A ladder of bounds on the lowest ¹A′, ³A′ and ³A″ levels of LiH₂³⁺ (triangle with sides R and 3R/2 at 90°, R = 1.25 bohr)

Two electrons move in the continuum around fixed nuclei: Li is a distance R from H(1) and H(2) is 3R/2 from it, at an angle of 90°, where R = 1.25. In atomic units Ĥ = h₁ + h₂ + 1/r₁₂, with h = −∇²/2 − 3/r_Li − 1/r_H(1) − 1/r_H(2). Energies omit the nuclear repulsion, 3/1.25 + 1/1.875 + 3/2.253 ≈ 4.265. The point group is Cs, with Li at (0.63, 0, 0), H(1) at (−0.38, −0.75, 0) and H(2) at (−1.50, 0.75, 0). In each of the sectors ¹A′ (totally symmetric), ³A′ and ³A″ (transforming like z), the levels are E₀ ≤ E₁ ≤ …, with each multiplet counted once. Enclose E₀.

Bounds are rounded outwards (lower ones and ρ down, upper ones up). Percentage gaps come from the printed numbers.

The simplest bound unites the centres. With the hydrogen-like g_A = −∇²/2 − 5/r_A, h = (3/5)g_Li + (1/5)g_H(1) + (1/5)g_H(2), so dropping the repulsion and filling each g's shells gives at least −25 for singlets (1s²) and −15.625 for triplets (1s 2s). The states of h below −0.94 are counted by the eigenvalues above 1 of its Birman–Schwinger kernel. Expanding that in 1518 Sturmians, with a bound on the rest, shows that eigenvalue number 15 is at most 0.964, so there are only 14: 10×a′ + 4×a″. Gaussian orbitals |i⟩ approximate those, and 8×a′ + 3×a″ more allow for correlation. Bounds on their residuals prove h ≥ Σ eᵢ|i⟩⟨i| − 0.94(1 − P), where P projects on all 25. These are the main ones used below, with their radius about the centre of charge, their mean inverse distance from each kind of centre (which shows where they sit) and their e:

orbital | √⟨r²⟩ | ⟨1/r_Li⟩ | ⟨1/r_H(1)⟩ | ⟨1/r_H(2)⟩ | e
1a′ | 0.824 | 2.98 | 0.84 | 0.45 | −5.763
2a′ | 1.29 | 0.90 | 1.32 | 0.68 | −2.846
3a′ | 1.59 | 0.75 | 0.76 | 0.75 | −2.336
1a″ | 1.58 | 0.84 | 0.67 | 0.44 | −2.153
4a′ | 2.1 | 0.82 | 0.51 | 0.36 | −1.913
5a′ | 2.1 | 0.65 | 0.54 | 0.90 | −1.672
2a″ | 2.5 | 0.50 | 0.48 | 0.49 | −1.322
3a″ | 2.6 | 0.46 | 0.47 | 0.38 | −1.222
4a″ | 3.4 | 0.42 | 0.37 | 0.29 | −1.082

¹A′ has 18·19/2 (a′⊗a′) + 7·8/2 (a″⊗a″) = 199 configurations. ³A′ has 18·17/2 (a′⊗a′) + 7·6/2 (a″⊗a″) = 174 configurations. ³A″ has 18·7 (a′⊗a″) = 126 configurations. Without repulsion a configuration has its bare energy, the sum of its e. A state with an electron outside P is only known to lie above −5.763 − 0.94 = −6.703, a ceiling on every bound from these orbitals. Bazley's projection restores part of the repulsion: by Cauchy–Schwarz, 1/r₁₂ is at least the operator that is (Q r₁₂ Q)⁻¹ on a set Q of configurations and 0 elsewhere, so that replacement lowers every level.

Alone in Q, a configuration is lifted by 1/⟨r₁₂⟩, which is less than its true ⟨1/r₁₂⟩, while the others stay at their bare energies. The lowest few are:

sector | configuration | bare | ⟨r₁₂⟩ | bare + 1/⟨r₁₂⟩ | ⟨1/r₁₂⟩
¹A′ | (1a′)² | −5.763 − 5.763 = −11.526 | 0.7351 | −10.17 | 1.86
¹A′ | 1a′ 2a′ | −5.763 − 2.846 = −8.609 | 1.498 | −7.94 | 0.911
¹A′ | 1a′ 3a′ | −5.763 − 2.336 = −8.099 | 1.658 | −7.50 | 0.787
¹A′ | 1a′ 4a′ | −5.763 − 1.913 = −7.676 | 1.746 | −7.10 | 0.800
³A′ | 1a′ 2a′ | −5.763 − 2.846 = −8.609 | 1.611 | −7.99 | 0.724
³A′ | 1a′ 3a′ | −5.763 − 2.336 = −8.099 | 1.745 | −7.53 | 0.685
³A′ | 1a′ 4a′ | −5.763 − 1.913 = −7.676 | 1.806 | −7.12 | 0.664
³A′ | 1a′ 5a′ | −5.763 − 1.672 = −7.435 | 2.232 | −6.99 | 0.559
³A″ | 1a′ 1a″ | −5.763 − 2.153 = −7.916 | 1.600 | −7.29 | 0.746
³A″ | 1a′ 2a″ | −5.763 − 1.322 = −7.085 | 2.530 | −6.69 | 0.476
³A″ | 1a′ 3a″ | −5.763 − 1.222 = −6.985 | 2.544 | −6.59 | 0.456
³A″ | 1a′ 4a″ | −5.763 − 1.082 = −6.845 | 3.159 | −6.53 | 0.398

With Q made of all configurations of the lowest orbitals (17 s in all), each sector's first two levels are bounded as follows:

orbitals | size of Q in ¹A′ | E₀ ≥ | E₁ ≥ | size of Q in ³A′ | E₀ ≥ | E₁ ≥ | size of Q in ³A″ | E₀ ≥ | E₁ ≥
1 | 1 | −10.166 | −8.609 | 0 | −8.609 | −8.099 | 0 | −7.916 | −7.085
2 | 3 | −10.141 | −8.099 | 1 | −8.099 | −7.989 | 0 | −7.916 | −7.085
3 | 6 | −10.139 | −7.914 | 3 | −7.989 | −7.676 | 0 | −7.916 | −7.085
4 | 7 | −10.137 | −7.914 | 3 | −7.989 | −7.676 | 3 | −7.291 | −7.085
6 | 16 | −10.106 | −7.899 | 10 | −7.977 | −7.510 | 5 | −7.286 | −7.085
9 | 31 | −10.101 | −7.884 | 22 | −7.966 | −7.508 | 14 | −7.281 | −6.985
14 | 65 | −10.094 | −7.882 | 51 | −7.965 | −7.496 | 40 | −7.267 | ceiling
19 | 120 | −10.069 | −7.862 | 101 | −7.954 | −7.490 | 70 | −7.263 | ceiling
25 | 199 | −9.952 | −7.824 | 174 | −7.935 | −7.469 | 126 | −7.236 | ceiling

For a normalized ψ of K symmetrized correlated Gaussians, λ = ⟨Ĥ⟩ is an upper bound and r = (Ĥ − λ)ψ is the residual. If λ < ρ ≤ E₁, then (Ĥ − E₀)(Ĥ − ρ) ≥ 0, which gives Temple's E₀ ≥ λ − ‖r‖²/(ρ − λ). Even with half its kinetic energy, h is certified to stay above −11. So with T the electrons' kinetic energy and any s > 0, Ĥ + c ≥ (T + s)/2 for c = 22 + s/2. Dividing the product by Ĥ + c discounts the residual's short wavelengths, and gives the weighted bound E₀ ≥ λ − μ(ρ + c)/(ρ − λ) for a certified μ ≥ 2⟨r|(T + s)⁻¹|r⟩. Both norms are rounded up far enough to cover the rounding of λ.

¹A′ has ρ = −7.824, s = 5 and c = 24.5:

K | λ | ‖r‖² | μ | Temple's bound | weighted bound | seconds
4 | −9.759 | 22.9 | 0.121 | −21.6 | −10.802 | 0.1
8 | −9.806 | 13.2 | 0.0301 | −16.47 | −10.060 | 0.3
16 | −9.8176 | 6.31 | 0.00584 | −12.99 | −9.8665 | 0.6
32 | −9.82014 | 3.62 | 0.000889 | −11.64 | −9.82757 | 1.5
64 | −9.820471 | 1.18 | 9.25×10⁻⁵ | −10.412 | −9.821244 | 4.5
128 | −9.8205037 | 0.539 | 1.01×10⁻⁵ | −10.091 | −9.8205881 | 14
256 | −9.8205070 | 0.314 | 1.31×10⁻⁶ | −9.978 | −9.8205180 | 54

In the last row ρ − λ = 1.9965070, so the weighted bound subtracts 1.31×10⁻⁶·16.676/1.9965070 ≤ 0.0000110.

³A′ has ρ = −7.469, s = 5 and c = 24.5:

K | λ | ‖r‖² | μ | Temple's bound | weighted bound | seconds
4 | −7.789 | 17.9 | 0.148 | −63.8 | −15.666 | 0.2
8 | −7.869 | 12.8 | 0.0824 | −39.9 | −11.378 | 0.4
16 | −7.910 | 8.92 | 0.0255 | −28.2 | −8.895 | 0.8
32 | −7.922 | 4.31 | 0.00504 | −17.44 | −8.112 | 1.7
64 | −7.9243 | 1.61 | 0.000607 | −11.47 | −7.9471 | 4.9
128 | −7.92456 | 0.721 | 8.17×10⁻⁵ | −9.51 | −7.92762 | 15
256 | −7.924594 | 0.350 | 1.03×10⁻⁵ | −8.693 | −7.924980 | 53

In the last row ρ − λ = 0.455594, so the weighted bound subtracts 1.03×10⁻⁵·17.031/0.455594 ≤ 0.000386.

³A″ has ρ = −6.703, s = 5 and c = 24.5:

K | λ | ‖r‖² | μ | Temple's bound | weighted bound | seconds
4 | −7.169 | 16.1 | 0.0920 | −41.8 | −10.683 | 0.3
8 | −7.207 | 7.07 | 0.0209 | −21.3 | −7.946 | 0.6
16 | −7.220 | 5.84 | 0.00714 | −18.6 | −7.466 | 1.3
32 | −7.2239 | 2.38 | 0.00126 | −11.80 | −7.2670 | 3.2
64 | −7.22445 | 1.23 | 0.000249 | −9.59 | −7.23295 | 8.0
128 | −7.22453 | 0.522 | 8.66×10⁻⁵ | −8.23 | −7.22749 | 21
256 | −7.224562 | 0.390 | 2.08×10⁻⁵ | −7.973 | −7.225272 | 79

In the last row ρ − λ = 0.521562, so the weighted bound subtracts 2.08×10⁻⁵·17.797/0.521562 ≤ 0.000710.

Here are the lower bounds together. In brackets is each one's gap to the best upper bound, relative to the ionization energy (the ion's ground energy, from a separate trial function, less this level's upper bound: −5.762 + 9.820 = 4.058 for ¹A′, −5.762 + 7.924 = 2.162 for ³A′, −5.762 + 7.224 = 1.462 for ³A″).

method | ¹A′ | ³A′ | ³A″
united centres | −25 (374%) | −15.625 (356%) | −15.625 (575%)
bare | −11.526 (42%) | −8.609 (32%) | −7.916 (47%)
Bazley, one configuration | −10.166 (8.5%) | −8.099 (8.1%) | −7.292 (4.6%)
Bazley, 25 orbitals | −9.952 (3.2%) | −7.935 (0.48%) | −7.236 (0.78%)
Temple | −9.978 (3.9%) | −8.693 (36%) | −7.973 (51%)
weighted | −9.8205180 (0.00027%) | −7.924980 (0.018%) | −7.225272 (0.049%)
E₀ ∈ | [−9.8205180, −9.8205070] | [−7.924980, −7.924594] | [−7.225272, −7.224562]

³A′ − ¹A′ is in [1.8955270, 1.8959240], and the first row whose bound on ³A′ proves that order is "bare". ³A″ − ¹A′ is in [2.5952350, 2.5959560], and the first row whose bound on ³A″ proves that order is "bare". Adding at least 4.264 for the centres puts ¹A′ above −5.557, at least 1.665 above separated ground-state Li⁺ + H⁺ + H⁺ (at most −(3 − 5/16)² ≤ −7.222, by a screened 1s² trial function). Adding at least 4.264 for the centres puts ³A′ above −3.661, at least 1.339 above separated ground-state Li²⁺ + H + H⁺ (−9/2 − 1/2 = −5). The lowest triplet is ³A′, as the same methods give ³A″ ≥ −7.225272. The last trial functions have these means, which are not bounds (Σ runs over the electrons, and equivalent centres are averaged):

state | kinetic energy | r₁₂ | 1/r₁₂ | Σ1/r_Li | Σ1/r_H(1) | Σ1/r_H(2)
¹A′ | 7.203 | 0.873 | 1.547 | 5.316 | 1.713 | 0.911
³A′ | 5.879 | 1.81 | 0.640 | 3.743 | 1.985 | 1.230
³A″ | 5.394 | 1.89 | 0.631 | 3.635 | 1.449 | 0.896